Where Temple's bound loses for ¹Ag, ³B₂u and ¹B₂u in Li₂H₂⁶⁺ (60° rhombus, R = 0.8 bohr)

Two electrons move in the continuum around fixed nuclei: H(1), Li(1), H(2) and Li(2) go round a rhombus of side R, whose angle at H(1) is 60°, where R = 0.8. In atomic units Ĥ = h₁ + h₂ + 1/r₁₂, with h = −∇²/2 − 1/r_H(1) − 3/r_Li(1) − 1/r_H(2) − 3/r_Li(2). Energies omit the nuclear repulsion, 4·3/0.8 + 9/0.8 + 1/1.386 ≈ 26.972. The point group is D2h, with H(1) at (0.69, 0, 0), Li(1) at (0, 0.40, 0), H(2) at (−0.69, 0, 0) and Li(2) at (0, −0.40, 0). In each of the sectors ¹Ag (totally symmetric), ³B₂u (transforming like y) and ¹B₂u, the levels are E₀ ≤ E₁ ≤ …, with each multiplet counted once. How is a trial function's residual spread over kinetic energy, and what does weighting it gain?

Bounds are rounded outwards (lower ones and ρ down, upper ones up), and gaps and percentages come from the printed numbers. Gaps, w and w·m are rounded up, and shares of ‖r‖² down.

Certified lower bounds on the levels of h include −11.791 (1ag), −8.470 (1b₂u), −4.763 (2ag), −3.550 (2b₂u) and −2.066 (3b₂u). Their sums bound the levels of Ĥ, as the repulsion is positive. Bazley's projection, 1/r₁₂ ≥ (Q r₁₂ Q)⁻¹ with Q spanned by the pairs of 43 orbitals, restores part of it:

sector | some low configurations without repulsion | Bazley's E₀ ≥ | Bazley's E₁ ≥
¹Ag | (1ag)² −23.582, (1b₂u)² −16.940, 1ag 2ag −16.554 | −21.920 | −15.657
³B₂u | 1ag 1b₂u −20.261, 1ag 2b₂u −15.341, 1ag 3b₂u −13.857 | −19.138 | −14.671
¹B₂u | 1ag 1b₂u −20.261, 1ag 2b₂u −15.341, 1ag 3b₂u −13.857 | −18.421 | −14.614

For a normalized ψ of K symmetrized correlated Gaussians, λ = ⟨Ĥ⟩ is an upper bound and r = (Ĥ − λ)ψ is the residual. If λ < ρ ≤ E₁, then (Ĥ − E₀)(Ĥ − ρ) ≥ 0, which gives Temple's E₀ ≥ λ − ‖r‖²/(ρ − λ). Even with half its kinetic energy, h is certified to stay above −16.4. So with T the electrons' kinetic energy and any s > 0, Ĥ + c ≥ (T + s)/2 for c = 32.8 + s/2. Dividing the product by Ĥ + c discounts the residual's short wavelengths, and gives the weighted bound E₀ ≥ λ − μ(ρ + c)/(ρ − λ) for a certified μ ≥ 2⟨r|(T + s)⁻¹|r⟩. Both norms are rounded up far enough to cover the rounding of λ.

Both norms come from m(t) = ⟨r|exp(−tT)|r⟩, in which kinetic energies above about 1/t are damped: ‖r‖² = m(0), and μ must be at least 2∫exp(−st)m(t)dt over t > 0. That integrand is convex, so trapezoids overestimate it, and any μ ≥ Σ w·m will do. The weight w is exp(−st) times the lengths of the intervals beside t, with 2/s for the unbounded one. Each sector's first table has m for several bases, and that sum for the largest, all rounded up. Its second compares some smaller bases' gaps with their error, estimated by the height δ of their λ above the best one.

¹Ag has ρ = −15.657, s = 5 and c = 35.3:

t | m, K = 8 | m, K = 32 | m, K = 128 | w | w·m
0 | 20.0 | 4.68 | 0.667 | 1.00×10⁻⁶ | 6.67×10⁻⁷
1×10⁻⁶ | not computed | not computed | 0.0708 | 5.00×10⁻⁶ | 3.54×10⁻⁷
5×10⁻⁶ | not computed | not computed | 0.0248 | 1.90×10⁻⁵ | 4.72×10⁻⁷
2×10⁻⁵ | not computed | 0.904 | 0.00872 | 9.50×10⁻⁵ | 8.29×10⁻⁷
0.0001 | 9.22 | 0.281 | 0.00272 | 0.000480 | 1.31×10⁻⁶
0.0005 | 3.54 | 0.0934 | 0.000773 | 0.00190 | 1.47×10⁻⁶
0.002 | 1.28 | 0.0316 | 0.000260 | 0.00941 | 2.45×10⁻⁶
0.01 | 0.375 | 0.00743 | 5.78×10⁻⁵ | 0.0457 | 2.65×10⁻⁶
0.05 | 0.0500 | 0.00108 | 5.85×10⁻⁶ | 0.148 | 8.66×10⁻⁷
0.2 | 0.00451 | 9.28×10⁻⁵ | 4.44×10⁻⁷ | 0.203 | 9.02×10⁻⁸

The sum is at most 1.12×10⁻⁵. With μ = 1.12×10⁻⁵ and λ = −21.8339131 the gap is 1.12×10⁻⁵·19.643/6.1769131 ≤ 0.0000357, against Temple's 0.667/6.1769131 ≤ 0.108. So E₀ ∈ [−21.8339488, −21.8339131].

K | λ | δ | ‖r‖² | μ | Temple gap/δ | weighted gap/δ
2 | −21.625 | 0.209 | 42.8 | 0.428 | 34 | 6.7
4 | −21.757 | 0.0769 | 29.8 | 0.171 | 64 | 7.2
8 | −21.813 | 0.0209 | 20.0 | 0.0507 | 155 | 7.7
16 | −21.8299 | 0.00401 | 11.6 | 0.0106 | 469 | 8.4
32 | −21.83342 | 0.000493 | 4.68 | 0.00132 | 1537 | 8.5

³B₂u has ρ = −14.671, s = 10 and c = 37.8:

t | m, K = 8 | m, K = 32 | m, K = 128 | w | w·m
0 | 18.8 | 3.68 | 0.556 | 1.00×10⁻⁶ | 5.56×10⁻⁷
1×10⁻⁶ | not computed | not computed | 0.0377 | 5.00×10⁻⁶ | 1.89×10⁻⁷
5×10⁻⁶ | not computed | not computed | 0.0140 | 1.90×10⁻⁵ | 2.66×10⁻⁷
2×10⁻⁵ | not computed | 0.513 | 0.00565 | 9.50×10⁻⁵ | 5.37×10⁻⁷
0.0001 | 7.02 | 0.223 | 0.00180 | 0.000480 | 8.64×10⁻⁷
0.0005 | 2.61 | 0.0683 | 0.000595 | 0.00190 | 1.14×10⁻⁶
0.002 | 1.20 | 0.0247 | 0.000237 | 0.00932 | 2.21×10⁻⁶
0.01 | 0.312 | 0.00643 | 6.42×10⁻⁵ | 0.0435 | 2.80×10⁻⁶
0.05 | 0.0363 | 0.000746 | 6.54×10⁻⁶ | 0.116 | 7.59×10⁻⁷
0.2 | 0.00413 | 5.97×10⁻⁵ | 4.52×10⁻⁷ | 0.0474 | 2.15×10⁻⁸

The sum is at most 9.35×10⁻⁶. With μ = 9.35×10⁻⁶ and λ = −19.1168888 the gap is 9.35×10⁻⁶·23.129/4.4458888 ≤ 0.0000487, against Temple's 0.556/4.4458888 ≤ 0.126. So E₀ ∈ [−19.1169375, −19.1168888].

K | λ | δ | ‖r‖² | μ | Temple gap/δ | weighted gap/δ
2 | −18.877 | 0.240 | 53.5 | 0.453 | 53 | 10
4 | −19.029 | 0.0879 | 35.4 | 0.167 | 92 | 10
8 | −19.098 | 0.0189 | 18.8 | 0.0394 | 225 | 11
16 | −19.1136 | 0.00329 | 11.4 | 0.00782 | 780 | 12
32 | −19.11650 | 0.000389 | 3.68 | 0.000958 | 2128 | 13

¹B₂u has ρ = −14.614, s = 10 and c = 37.8:

t | m, K = 8 | m, K = 32 | m, K = 128 | w | w·m
0 | 17.8 | 4.73 | 0.814 | 1.00×10⁻⁶ | 8.14×10⁻⁷
1×10⁻⁶ | not computed | not computed | 0.125 | 5.00×10⁻⁶ | 6.25×10⁻⁷
5×10⁻⁶ | not computed | not computed | 0.0472 | 1.90×10⁻⁵ | 8.97×10⁻⁷
2×10⁻⁵ | not computed | 1.08 | 0.0171 | 9.50×10⁻⁵ | 1.63×10⁻⁶
0.0001 | not computed | 0.446 | 0.00498 | 0.000480 | 2.40×10⁻⁶
0.0005 | 3.36 | 0.138 | 0.00142 | 0.00190 | 2.70×10⁻⁶
0.002 | 1.77 | 0.0451 | 0.000489 | 0.00932 | 4.56×10⁻⁶
0.01 | 0.551 | 0.0113 | 0.000114 | 0.0435 | 4.96×10⁻⁶
0.05 | 0.0749 | 0.00140 | 1.24×10⁻⁵ | 0.116 | 1.44×10⁻⁶
0.2 | 0.00584 | 9.89×10⁻⁵ | 1.18×10⁻⁶ | 0.0474 | 5.60×10⁻⁸

The sum is at most 2.01×10⁻⁵. With μ = 2.01×10⁻⁵ and λ = −18.277348 the gap is 2.01×10⁻⁵·23.186/3.663348 ≤ 0.000128, against Temple's 0.814/3.663348 ≤ 0.223. So E₀ ∈ [−18.277476, −18.277348].

K | λ | δ | ‖r‖² | μ | Temple gap/δ | weighted gap/δ
1 | −17.336 | 0.941 | 57.7 | 1.43 | 23 | 13
2 | −18.010 | 0.267 | 48.1 | 0.469 | 53 | 12
4 | −18.184 | 0.0933 | 33.7 | 0.180 | 101 | 13
8 | −18.246 | 0.0313 | 17.8 | 0.0648 | 157 | 13
16 | −18.2720 | 0.00535 | 10.9 | 0.0123 | 557 | 15

At most 2.72 m(t) of ‖r‖² can lie at kinetic energies T < 1/t, so the rest lies higher. That share is shown for the largest basis, using a lower bound on its ‖r‖². The table also gives the factors by which the error and the two norms fall as K grows, and the enclosure's width relative to the ionization energy (the ion's ground energy, from a separate trial function, less this level's upper bound: −11.788 + 21.833 = 10.045 for ¹Ag, −11.788 + 19.116 = 7.328 for ³B₂u, −11.788 + 18.277 = 6.489 for ¹B₂u).

sector | share of ‖r‖² | K | δ falls by | μ by | ‖r‖² by | width | seconds for the largest basis
¹Ag | 1 − 2.72·0.0708/0.665 ≥ 71% at T > 1000000 | 8 → 32 | 42 | 38 | 4.3 | 0.00036% | 49
³B₂u | 1 − 2.72·0.0377/0.555 ≥ 81% at T > 1000000 | 8 → 32 | 49 | 41 | 5.1 | 0.00066% | 50
¹B₂u | 1 − 2.72·0.0472/0.813 ≥ 84% at T > 200000 | 4 → 16 | 17 | 15 | 3.1 | 0.0020% | 48